The electric field gradient at O5 in carbon suboxide from density matrices under an energy cap

Carbon suboxide, C₃O₂, has the SMILES O=C=C=C=O, whose order numbers its heavy atoms. It is held planar, with these (y, z) in Å and their images under y → −y and z → −z: O1 (0, −2.45), C2 (0, −1.28), C3 (0, 0). Ĥ is the Coulomb Hamiltonian of 8 electrons (26 more are frozen) in 8 orbitals: 1πg⁴ 2πu⁴ of Hartree–Fock (RHF) in cc-pVDZ, and the lowest 4 of the 8 virtual combinations closest to the STO-3G space. Its rounded integrals define a finite-basis problem, not the continuum one. Energies are in mEh, with totals counted from E(RHF) = −263.299 Eh. The Fock levels are 1πg −634, 2πu −405 (56% on C3), 2πg 134 and 3πu 420 (34% on C3). Percentages are uncertified weights of orbitals on atoms and, below, of vectors in excitations i → a of the RHF determinant (only the largest are listed).

ψ is the lowest of 468 ¹Ag states (in D₂h), and A is the electric field gradient at O5, Σq(3x² − r²)/r⁵ over all other charges q, about that nucleus, averaged over its D₂h images (in a.u.). Operators are projected on these states. Enclose ⟨A⟩ in ψ by semidefinite programs over the 316 elements of the one- and two-electron density matrices, given the electron number N, the spin S and an upper bound U on the energy. Bounds are rounded outwards. Widths are taken from the printed bounds; other table entries, intermediate steps and diagnostics use unrounded values.

The one-electron matrix of A has the rounded eigenvalues −2.101, −1.053, 0.007, 0.01, 0.017, 0.036, 0.541, 1.05, and the nuclei and frozen electrons add 1.451. Filling the unrounded ones from either end with 4 pairs gives A₋ = −4.83 ≤ A ≤ A₊ = 4.74. Shell by shell, RHF gives 1.4511 (nuclei and frozen electrons) − 4×0.2931 (1πg) − 4×0.1424 (2πu) ≈ −0.291. Every state has ⟨O†O⟩ ≥ 0 for O ~ aa (D), a†a† (Q) and a†a (G), and ⟨O†O + OO†⟩ ≥ 0 for aaa (T1) and a†aa (T2). For O ~ a†a that keep its spin and spatial symmetry, the eigenstate ψ also obeys 4 Brillouin equations ⟨[Ĥ, O]⟩ = 0 (B) and, being the lowest, stability, ⟨[O†, [Ĥ, O]]⟩ ≥ 0 (St). So ⟨A⟩ lies between the extremes of A over all density matrices that pass these tests and have ⟨Ĥ⟩ ≤ U; no gap is needed. With U = −79.48, from full CI, verified dual solutions give these intervals, whose widths are in units of 0.0290, the distance from RHF's −0.2910 to the uncertified true −0.2620:
conditions | largest block | seconds | energy ≥ | ⟨A⟩ | width
D and occupations ≤ 2 | 12 | 0.13 | −3320 | [−4.83, A₊] | 330
DQ | 12 | 0.15 | −1487 | [−3.07, 2.90] | 210
DQG | 16 | 0.32 | −97 | [−0.96, 0.45] | 49
DQG + B | 16 | 0.39 | −97 | [−0.52, 0.01] | 18
DQG + T1 + T2 | 128 | 8.3 | −80.8 | [−0.45, −0.07] | 13
DQG + T1 + T2 + B | 128 | 8.2 | −80.8 | [−0.307, −0.216] | 3.1

B removes 62% of the DQG width. It cannot raise the energy bound, since the relaxed set is closed under orbital rotations. T1 and T2 take the distance from that bound to U from 17.52 to 1.32, for which a square-root law predicts a width of 1.41×√(1.32/17.52) ≈ 0.39; it is 0.38. Keeping occupations between 0 and 2, DQG + B gives [−0.61, 0.10] without D, [−0.56, 0.06] without Q and [−2.67, 2.52] without G.

On states of this N and S, with the squares O†O sorted by O's spin, the DQG certificates read, with rounded multipliers, A + 0.96 ⪰ 0.0202(U − Ĥ) + squares, whose mean in ψ includes 55% from singlet G, 22% from triplet G and 7.5% from singlet Q; and 0.45 − A ⪰ 0.0201(U − Ĥ) + squares, whose mean in ψ includes 59% from singlet G, 20% from triplet G and 7.6% from singlet Q. DQG's extreme one-electron density matrices (uncertified) differ most in:
element | of A | at the minimum | in ψ | at the maximum
1πg–2πg | 1.043 | −0.148 | 0.044 | 0.242
2πu–3πu | 0.526 | −0.130 | −0.036 | 0.060
1πg (one orbital) | −1.206 | 1.964 | 1.980 | 1.934
2πg (one orbital) | −0.884 | 0.076 | 0.054 | 0.101
The minimum has |⟨[Ĥ, O]⟩| = 190 for the rotation of 1πg into 2πg, and a violated doublet T2 condition, led by a†(2πu) a(1πg) a(2πg). The maximum has |⟨[Ĥ, O]⟩| = 200 for the rotation of 1πg into 2πg, and a violated doublet T2 condition, led by a†(2πu) a(2πg) a(1πg).

Looser caps give these intervals, beside the extremes over genuine states under the same cap:
cap U | all ¹Ag states (uncertified) | DQG | DQG + B | DQG + B + St
none | – | [−4.83, A₊] | [−4.83, A₊] | [−4.83, A₊]
0 (RHF) | [−1.74, 1.22] | [−1.90, 1.39] | [−1.06, 0.54] | [−1.06, 0.54]
−72.3 (CISD) | [−0.71, 0.19] | [−1.09, 0.59] | [−0.58, 0.07] | [−0.58, 0.07]
−79.48 (full CI) | [−0.274, −0.250] | [−0.96, 0.45] | [−0.52, 0.01] | [−0.52, 0.01]

Under the RHF and CISD caps, DQG + B gives a narrower interval than perfect knowledge of which density matrices belong to states would. Every interval contains the RHF value, −0.29103, so the direction of the correlation shift is not decided. ⟨A⟩ is negative, as DQG + T1 + T2 is the first to prove.